Which operators carry a lower bound: 6 electrons in 5 orbitals of [O=CH···H···NO]⁻ with H1 2.39 Å from C and 1.07 Å from N

The reacting complex [O=CH···H···NO]⁻, with H1 2.39 Å from C and 1.07 Å from N, in a straight line. Bond lengths in Å: C–O3 1.19. We keep 6 electrons in 5 atom-centred combinations of RHF/6-31G* orbitals, and freeze the other 26. They are 1 = s(H1), 2 = sp(N→H1), 3 = p(C), 4 = p(O3), 5 = sp(C).

Let a_p and b_p remove an up and a down electron from orbital p, and E_pq = a_p†a_q + b_p†b_q. Then H = Σ h_pq E_pq + ½ Σ (pq|rs) (E_pq E_rs − δ_qr E_ps) is defined by these rounded integrals, with h_pq = h_qp and (pq|rs) = (qp|rs) = (rs|pq). Any others are set to zero. That can drop small repulsion integrals, apart from their mean field, which we add to h. With that and the rounding, this H is only a model of the active space. Energies are in millihartree.
h11 = −1709, h22 = −1910, h33 = −1761, h44 = −1734, h55 = −1953, h12 = −441, h15 = −72, h25 = 39, h34 = −152
(11|11) = 769, (11|22) = 515, (11|33) = 226, (11|44) = 172, (11|55) = 295, (22|22) = 952, (22|33) = 166, (22|44) = 135, (22|55) = 204, (33|33) = 625, (33|44) = 380, (33|55) = 540, (44|44) = 805, (44|55) = 316, (55|55) = 647
(12|12) = 17, (15|15) = 7, (34|34) = 7, (35|35) = 71, (45|45) = 2
(11|12) = 38, (11|15) = −28, (11|25) = −10, (11|34) = −3, (22|12) = 12, (22|15) = −24, (22|25) = 6, (33|12) = −3, (33|15) = −5, (33|25) = 10, (33|34) = −6, (44|12) = −3, (44|15) = −3, (44|25) = 4, (44|34) = −15, (55|12) = −4, (55|25) = 10, (55|34) = −14
(12|15) = −5, (12|25) = −2, (35|45) = −7

E₀ is the lowest energy of this finite-basis H for 6 electrons with total spin 0. ⟨H⟩ is linear in the moments γ_pq = ⟨E_pq⟩ and Γ(pq|rs) = ⟨E_pq E_rs⟩ − δ_qr γ_ps, the spin-free one- and two-electron reduced density matrices (RDMs). As H is real, we can take the state to be real, with γ_pq = γ_qp and Γ(pq|rs) = Γ(rs|pq) = Γ(qp|sr). Minimizing ⟨H⟩ over all values of the moments that meet a chosen set of necessary conditions is a semidefinite program, and gives a lower bound (the variational 2-RDM method, or bootstrap).

Our operators are the excitations E_pq, the triplet excitations M_pq = √6 b_p†a_q, the singlet pairs S_pq = b_q a_p + b_p a_q, the triplet pairs T_pq = √6 a_q a_p, the hole pairs S† and T†, and c_p = √2 a_p and c†. The square roots only clear fractions. Averaging a state over all directions of its spin leaves γ and Γ unchanged, so we always do so, for trial states too. Then γ and Γ determine the averages of our operators' products. Normal ordering gives
⟨M_pq†M_rs⟩ = 3δ_pr γ_qs − Γ(qp|rs) − 2Γ(qs|rp)
⟨T_pq†T_rs⟩ = Γ(pr|qs) − Γ(ps|qr)
For holes, add 2δ_pq w_rs + 2δ_rs w_pq − δ_ps w_rq − δ_rq w_ps to each Γ(pq|rs), where w = δ − γ.

The N-representability conditions that we impose are:
- Sum rules, two for the number of electrons and one for the total spin: R = Σ γ_pp − 6, R_pq = Σ_r Γ(pq|rr) − 5γ_pq and V_pq = Σ_r Γ(pr|rq) + γ_pq are zero.
- Box bounds: 0 ≤ γ_pp ≤ 2, 0 ≤ Γ(pp|qq) ≤ 4, and any other γ is within ±1 and Γ within ±2.
- ⟨A†A⟩ ≥ 0 for each single operator A above.
- The square O†O has ⟨O†O⟩ ≥ 0 for every real combination O of the operators in a chosen basis, so that their moment matrix ⟨A†B⟩ is positive semidefinite. It has a block for each type of operator, and the constant 1 counts as type E. Complete blocks give the P (S, T), Q (S†, T†) and G (E, M) conditions.

This H is small enough to diagonalize, so we do that first. To make a trial state, we take the main kets of the exact lowest state, and optimize and round their amplitudes. This trial state, which we don't normalize, gives an upper bound. In its kets, pq creates the singlet pair a_p†b_q† + a_q†b_p†, and pp creates a_p†b_p†.
ψ = 200|22 44 55⟩ + 165|12 44 55⟩ + 160|22 34 55⟩ + 130|12 34 55⟩ + 91|11 44 55⟩ + 71|11 34 55⟩ + 59|22 33 55⟩ + 54|15 22 44⟩ + 52|15 22 34⟩ + 48|12 33 55⟩ − 41|11 25 44⟩ − 38|11 25 34⟩ + 26|11 33 55⟩ + 21|15 22 33⟩ − 21|22 33 44⟩ − 18|12 33 44⟩ − 15|11 25 33⟩ + 10|11 22 34⟩ − 10|11 33 44⟩ + 9|11 22 44⟩ + 4|11 22 33⟩ + 3|14 22 35⟩
Its energy is U ≈ −7271.561, and its correlation energy, counted from the determinant of its most occupied natural orbitals, is 40. The orbitals hold 0.75, 1.35, 0.62, 1.38 and 1.89 electrons, each rounded separately. By the gap we mean U minus the lower bound, and by a gain or loss a rise or fall of the lower bound. We also use E₀ to judge our progress and decide when to stop.

We start with all 111 operators in the basis. The bound is then −7272.732, and the gap is 1.171. Adding the T1 and T2 conditions as well, ⟨O†O + OO†⟩ ≥ 0 for every cubic O, would leave 0.128. The question is which of our operators the bound needs, if we let the gap grow to a limit of about 5.2. Choices are made before rounding, and ties or very near ties are broken arbitrarily. Gains, losses and computed bounds follow from the rounded gaps, so a very small gain or loss shows as zero. Moments, matrix entries, weights and other diagnostics are each rounded from unrounded values, so they can disagree in the last digits, or show as zero when small. Numbers are computed in floating point unless they are called proved. Proved bounds are rounded outwards, and the windows between them come from the printed numbers, as do percentages. By the minimizer we mean the optimal moments, taken near their analytic centre if they aren't unique.

Leaving aside the smallest blocks:
block | operators | gap without it | gap with no other block
E | 26 | 6.07 | 62.4
M | 25 | 2.106 | 116.5
S | 15 | 2.240 | 915
S† | 15 | 9.50 | 792
T | 10 | 1.171 | 1516
T† | 10 | 1.559 | 1506

The dual solution is a certificate: it writes ⟨H⟩ as the bound plus nonnegative terms, such as weighted squares. A term's slack is its value in ψ, so the slacks add up to the gap and show where the bound, or ψ, falls short. In a tight certificate, an operator's square can therefore have a large weight only if the operator nearly annihilates ψ. A certificate's split into squares isn't unique, so squares that we quote in different places can come from different splits.

These are some of the certificate's main squares:
weight | operator | slack
238 | S22† + 0.38 S12† − 0.14 S11† + … | 0.01
150 | S12† + 0.8 S11† − 0.06 S15† + … | 0.02
146 | S12 − 0.7 S11 − 0.5 S22 + 0.17 S15 + … | 0.28
88 | E11 + 0.48 E21 − 0.32 E15 − 0.98 + … | 0.11
61 | E22 − 0.62 E21 + 0.39 E44 − 1.49 + … | 0.06
55 | M22 + 0.96 M11 − 0.51 M43 + 0.45 M33 + … | 0.12
53 | E43 − 0.93 E44 + 0.71 E33 + 0.36 + … | 0.06
30 | S34† + 0.79 S33† − 0.68 S15† + 0.44 S25† + … | 0.05
The operator S22† + 0.7 S12† puts an electron into the bonding combination of sp(N→H1) and s(H1), φ2 + 0.7φ1 (where φ_p is orbital p), which already holds 1.99 electrons. So its square averages to only 0.022 in ψ, against 0.29 for S22† alone.
The operator S12† + 0.7 S11† puts an electron into the bonding combination of sp(N→H1) and s(H1), φ2 + 0.7φ1, which already holds 1.99 electrons. So its square averages to only 0.020 in ψ, against 0.95 for S12† alone.
The operator S12 − 0.7 S22 takes an electron from the antibonding combination of s(H1) and sp(N→H1), φ1 − 0.7φ2, which holds only 0.12 electrons. So its square averages to only 0.11 in ψ, against 1.0 for S12 alone.

Losses from leaving out sum rules instead: the R_pp → 0.000; the other R_pq → 0.000; the spin rules → 0.333; all but R → 0.535.

We first remove the whole of blocks T, c and c†, which leaves a gap of 1.171. We then try removing each operator in turn, and drop E13, E23, E41, E42, E55, M35, M55, S13, S14, S23, S24, S33, S35, S45, S24†, S45† and T14†, which add little. That leaves a gap of 1.187. From here we remove one operator at a time. Removing an operator is like adding an infinite ε to its diagonal entry in the moment matrix. As ε grows, the bound falls at the rate Z, the operator's diagonal entry in the certificate's Gram matrix. But Z shrinks as other operators take over, at first over the range r = −Z/(dZ/dε). So Zr is a rough guide to the loss. It is usually too low, and far too low if the others can't take over fully. One extra solve gives Z and r for every operator, from the interior-point solver's Hessian on the central path at a barrier weight of gap/200. The first time, we try every removal by solving again. After that we try the four with the least Zr, five at random, and those that lost least when last tried. We take the one that loses least, and the tables show it with a random sample of the others that we tried.

Next we remove S23†, which leaves a gap of 1.197.

With 73 operators left, the gap is 1.197. We try 10 removals, and show 8.
operator | Z | r | Zr | loss
M11 | 50 | 0.013 | 0.65 | 1.353
M21 | 6.1 | 0.0021 | 0.013 | 0.032
S15 | 4.8 | 0.026 | 0.12 | 0.253
S44 | 0.31 | 0.023 | 0.007 | 0.062
S14† | 0.33 | 0.038 | 0.013 | 0.015
S25† | 8.5 | 0.016 | 0.14 | 0.309
T24† | 0.50 | 0.030 | 0.015 | 0.012
T34† | 130 | 0.0013 | 0.17 | 0.333
We remove T24†, which puts a triplet pair into sp(N→H1) and p(O3). That makes the constant matter more: its loss rises from 0.171 to 0.240.

Next we remove these, with the gap after each: S14† → 1.227; E14 → 1.246.

With 70 operators left, the gap is 1.246. We try 13 removals, and show 6.
operator | Z | r | Zr | loss
E24 | 2.1 | 0.017 | 0.036 | 0.052
E51 | 12 | 0.0074 | 0.089 | 0.647
E54 | 4.5 | 0.0036 | 0.016 | 0.019
M21 | 5.6 | 0.0021 | 0.012 | 0.026
S34 | 0.51 | 0.015 | 0.008 | 0.165
S12† | 188 | 0.017 | 3.2 | 1.637
We remove E54, which moves an electron from p(O3) to sp(C).

Next we remove M21, which leaves a gap of 1.284.

With 68 operators left, the gap is 1.284. We try 11 removals, and show 5.
operator | Z | r | Zr | loss
E32 | 0.89 | 0.051 | 0.045 | 0.046
E45 | 1.0 | 0.022 | 0.022 | 0.041
M24 | 0.83 | 0.053 | 0.044 | 0.098
M53 | 40 | 0.022 | 0.88 | 1.288
M54 | 15 | 0.024 | 0.36 | 0.670
We remove E45, which moves an electron from sp(C) to p(O3).

Next we remove these, with the gap after each: E24 → 1.330; E31 → 1.330; E32 → 1.330; E35 → 1.330; E53 → 1.330; S44 → 1.383; S13† → 1.475; S35† → 1.475.

With 59 operators left, the gap is 1.475. We try 11 removals, and show 6.
operator | Z | r | Zr | loss
E52 | 5.2 | 0.0069 | 0.036 | 0.367
M12 | 5.2 | 0.0043 | 0.022 | 0.111
M25 | 1.2 | 0.027 | 0.032 | 0.130
S34 | 0.028 | 1.7 | 0.048 | 0.069
S34† | 32 | 0.0057 | 0.18 | 0.842
S55† | 81 | 0.023 | 1.9 | 138.6
We remove S34, which takes a singlet pair from p(C) and p(O3).

With 58 operators left, the gap is 1.544. We try 11 removals, and show 9.
operator | Z | r | Zr | loss
E52 | 5.5 | 0.0073 | 0.040 | 0.415
M12 | 5.4 | 0.0042 | 0.023 | 0.084
M14 | 0.83 | 0.090 | 0.075 | 0.131
M22 | 60 | 0.014 | 0.84 | 3.16
M23 | 1.6 | 0.054 | 0.086 | 0.186
M25 | 1.1 | 0.028 | 0.031 | 0.126
M33 | 104 | 0.084 | 8.7 | 7.26
M52 | 2.9 | 0.013 | 0.038 | 0.358
T12† | 157 | 0.0027 | 0.42 | 0.107
We remove M12, which moves an electron from sp(N→H1) to s(H1) and flips its spin. That makes E25 matter more: its loss rises from 0.142 to 0.252.
The new minimizer has Γ(13|42) = −0.419 (−0.390 in ψ; coefficient 0 in ⟨H⟩) and Γ(13|32) = −0.260 (−0.276 in ψ; coefficient 0 in ⟨H⟩). For A = M22, B = M33, C = M12 and D = M34,
⟨A†A⟩ = 3γ22 − 3Γ(22|22) = 1.534
⟨A†B⟩ = −Γ(22|33) − 2Γ(23|32) = −0.012, ⟨B†B⟩ = 3γ33 − 3Γ(33|33) = 1.626
⟨A†C⟩ = −3Γ(12|22) = −1.881, ⟨B†C⟩ = −Γ(12|33) − 2Γ(13|32) = −0.014, ⟨C†C⟩ = 3γ22 − 2Γ(11|22) − Γ(12|21) = 2.31
⟨A†D⟩ = −Γ(22|34) − 2Γ(23|42) = 0.007, ⟨B†D⟩ = 3γ34 − 3Γ(33|34) = 2.009, ⟨C†D⟩ = −Γ(12|43) − 2Γ(13|42) = 0.041, ⟨D†D⟩ = 3γ44 − 2Γ(33|44) − Γ(34|43) = 2.50
So O = A + B + 0.8C − 0.8D has ⟨O†O⟩ = −0.10, against 0.006 in ψ.

Next we remove S55, which leaves a gap of 1.744.

With 56 operators left, the gap is 1.744. We try 12 removals, and show 7.
operator | Z | r | Zr | loss
1 | 288 | 0.00066 | 0.19 | 0.454
M23 | 1.6 | 0.068 | 0.11 | 0.328
M24 | 0.66 | 0.086 | 0.057 | 0.193
M51 | 2.7 | 0.026 | 0.070 | 0.800
M52 | 1.5 | 0.033 | 0.050 | 0.478
S55† | 92 | 0.033 | 3.0 | 138.7
T12† | 161 | 0.0022 | 0.35 | 0.154
We remove T12†, which puts a triplet pair into s(H1) and sp(N→H1).
The new minimizer has Γ(13|24) = −0.016 (−0.001 in ψ; coefficient 0 in ⟨H⟩) and γ11 = 0.7570 (0.7537 in ψ). For A = T12† and B = T34†,
⟨A†A⟩ = 6 − 3γ11 − 3γ22 + Γ(11|22) − Γ(12|21) = 0
⟨A†B⟩ = Γ(13|24) − Γ(14|23) = −0.009, ⟨B†B⟩ = 6 − 3γ33 − 3γ44 + Γ(33|44) − Γ(34|43) = 0.000
So O = A + B has ⟨O†O⟩ = −0.018, against 0.0002 in ψ.

Next we remove M24, which leaves a gap of 2.107.

With 54 operators left, the gap is 2.107. We try 13 removals, and show 6.
operator | Z | r | Zr | loss
E25 | 14 | 0.017 | 0.24 | 0.251
E43 | 41 | 0.016 | 0.66 | 1.81
M32 | 0.43 | 0.20 | 0.086 | 0.268
M52 | 1.3 | 0.018 | 0.023 | 0.505
T15† | 1.4 | 0.023 | 0.032 | 0.313
T25† | 0.87 | 0.022 | 0.019 | 0.266
We remove E25, which moves an electron from sp(C) to sp(N→H1). That makes the constant matter more: its loss rises from 0.397 to 0.73.

With 53 operators left, the gap is 2.358. We try 9 removals, and show 8.
operator | Z | r | Zr | loss
M25 | 0.92 | 0.030 | 0.028 | 0.315
M32 | 0.38 | 0.11 | 0.042 | 0.198
M51 | 4.9 | 0.028 | 0.14 | 0.81
M52 | 1.2 | 0.022 | 0.026 | 0.333
S25† | 10 | 0.0083 | 0.083 | 0.71
S34† | 31 | 0.0091 | 0.28 | 0.75
T15† | 1.5 | 0.020 | 0.030 | 0.355
T25† | 0.74 | 0.023 | 0.017 | 0.197
We remove T25†, which puts a triplet pair into sp(N→H1) and sp(C).
The new minimizer has Γ(23|54) = −0.042 (−0.010 in ψ; coefficient 0 in ⟨H⟩) and Γ(24|53) = 0.004 (−0.009 in ψ; coefficient 0 in ⟨H⟩). For A = T34† and B = T25†,
⟨A†A⟩ = 6 − 3γ33 − 3γ44 + Γ(33|44) − Γ(34|43) = 0
⟨A†B⟩ = Γ(23|54) − Γ(24|53) = −0.046, ⟨B†B⟩ = 6 − 3γ22 − 3γ55 + Γ(22|55) − Γ(25|52) = 0.02
So O = A + 0.8B has ⟨O†O⟩ = −0.061, against 0.0043 in ψ.

With 52 operators left, the gap is 2.555. We try 10 removals, and show 8.
operator | Z | r | Zr | loss
M11 | 64 | 0.025 | 1.6 | 5.01
M23 | 0.75 | 0.059 | 0.044 | 0.199
M25 | 1.9 | 0.027 | 0.051 | 0.191
M52 | 1.4 | 0.020 | 0.028 | 0.246
S11† | 117 | 0.032 | 3.7 | 1.23
T15† | 1.1 | 0.021 | 0.023 | 0.201
T23† | 0.54 | 0.048 | 0.026 | 0.150
T45† | 18 | 0.027 | 0.49 | 1.30
We remove T23†, which puts a triplet pair into sp(N→H1) and p(C).
The new minimizer has Γ(25|34) = −0.274 (−0.241 in ψ; coefficient 0 in ⟨H⟩) and γ34 = 0.868 (0.873 in ψ; coefficient −304 in ⟨H⟩, counting every term with this moment). For A = T45†, B = T35† and C = T23†,
⟨A†A⟩ = 6 − 3γ44 − 3γ55 + Γ(44|55) − Γ(45|54) = 0.108
⟨A†B⟩ = −3γ34 + Γ(34|55) − Γ(35|54) = −0.127, ⟨B†B⟩ = 6 − 3γ33 − 3γ55 + Γ(33|55) − Γ(35|53) = 0.209
⟨A†C⟩ = Γ(24|35) − Γ(25|34) = 0.385, ⟨B†C⟩ = 3γ25 + Γ(23|35) − Γ(25|33) = −0.526, ⟨C†C⟩ = 6 − 3γ22 − 3γ33 + Γ(22|33) − Γ(23|32) = 1.35
So O = A − 0.8B − 0.6C has ⟨O†O⟩ = −0.036, against 0.016 in ψ.

Next we remove these, with the gap after each: M52 → 2.818; M42 → 2.944; T15† → 3.03; T34† → 3.03.

With 47 operators left, the gap is 3.03. We try 14 removals, and show 6.
operator | Z | r | Zr | loss
1 | 705 | 0.00084 | 0.59 | 1.09
E15 | 2.4 | 0.080 | 0.19 | 0.28
M25 | 4.1 | 0.047 | 0.19 | 0.44
M33 | 101 | 0.13 | 13 | 8.39
M41 | 0.36 | 0.060 | 0.022 | 0.09
S15† | 6.9 | 0.018 | 0.12 | 1.00
We remove M41, which moves an electron from s(H1) to p(O3) and flips its spin.
The new minimizer has Γ(13|24) = 0.59 (0.00 in ψ; coefficient 0 in ⟨H⟩). For A = M23, B = M41, C = M13 and D = M31,
⟨A†A⟩ = 3γ33 − 2Γ(22|33) − Γ(23|32) = 0.58
⟨A†B⟩ = −2Γ(13|24) − Γ(14|23) = −0.49, ⟨B†B⟩ = 3γ11 − 2Γ(11|44) − Γ(14|41) = 0.70
⟨A†C⟩ = −2Γ(12|33) − Γ(13|32) = −0.76, ⟨B†C⟩ = −3Γ(13|14) = −0.15, ⟨C†C⟩ = 3γ33 − 2Γ(11|33) − Γ(13|31) = 1.17
⟨A†D⟩ = −3Γ(13|23) = −0.09, ⟨B†D⟩ = −2Γ(11|34) − Γ(13|41) = −0.99, ⟨C†D⟩ = −3Γ(13|13) = 0.07, ⟨D†D⟩ = 3γ11 − 2Γ(11|33) − Γ(13|31) = 1.55
So O = A + B + 0.6C + 0.5D has ⟨O†O⟩ = −1.0, against 0.14 in ψ.

Next we remove these, with the gap after each: E15 → 3.39; M25 → 4.00; M23 → 4.34; M32 → 4.34; M14 → 4.56.

Every removal that we try now would take the gap past our limit, so we stop. A check of all the removals shows that the cheapest, of S34†, would raise it to 5.29. We end with these 41 operators, for which the bound is −7276.12 and the gap is 4.56:
Block E: 1, E11, E12, E21, E22, E33, E34, E43, E44, E51, E52
Block M: M11, M13, M15, M22, M31, M33, M34, M43, M44, M45, M51, M53, M54
Block S: S11, S12, S15, S22, S25
Block S†: all but S13†, S14†, S23†, S24†, S35† and S45†
Block T†: T13†, T35†, T45†

Losses don't add. Two operators that can stand in for each other lose more together than the sum, and two that need each other lose less. We try a random 40 of the 467 pairs that share an orbital or a block. These are the three that lose most relative to the sum, the two that lose least, and three more at random:
A | B | without A | without B | without both
E21 | S22† | 2.98 | 11.25 | 21.96
E43 | S44† | 3.93 | 2.79 | 11.08
E44 | S44† | 4.73 | 2.79 | 27.9
E51 | S12 | 6.44 | 32.1 | 52.3
M11 | M33 | 7.66 | 7.82 | 10.56
M34 | T35† | 6.34 | 4.14 | 7.10
M53 | S34† | 1.44 | 0.73 | 28.0
S11 | S15 | 15.36 | 3.73 | 15.37

The sum-of-squares certificate for the conditions that we chose, rounded to rational numbers and verified in exact arithmetic, proves E₀ ≥ −7276.13. These are some of its main squares:
weight | operator | slack
260 | S22† + 0.32 S12† − 0.16 S11† + 0.07 S15† + … | 0.03
176 | S12† + 0.82 S11† − 0.13 S25† − 0.11 S15† | 0.02
154 | S12 − 0.72 S11 − 0.49 S22 + 0.13 S15 + … | 0.30
98 | M33 + 0.63 M22 + 0.59 M11 − 0.46 M34 + … | 0.36
55 | E44 − 0.82 E43 + 0.6 E22 − 1.52 + … | 0.32
34 | M43 − 0.47 M11 − 0.46 M22 − 0.35 M44 + … | 0.20
The operator S12† + 1.4 S22† puts an electron into the bonding combination of s(H1) and sp(N→H1), φ1 + 1.4φ2, which already holds 1.99 electrons. So its square averages to only 0.051 in ψ, against 0.95 for S12† alone.

With the trial state, we have proved −7276.13 ≤ E₀ ≤ −7271.56, a window of 4.57, or 11% of ψ's correlation energy. Our earlier diagonalization gave E₀ ≈ −7271.69, so the lower bound is off by 4.44 and the upper by 0.13.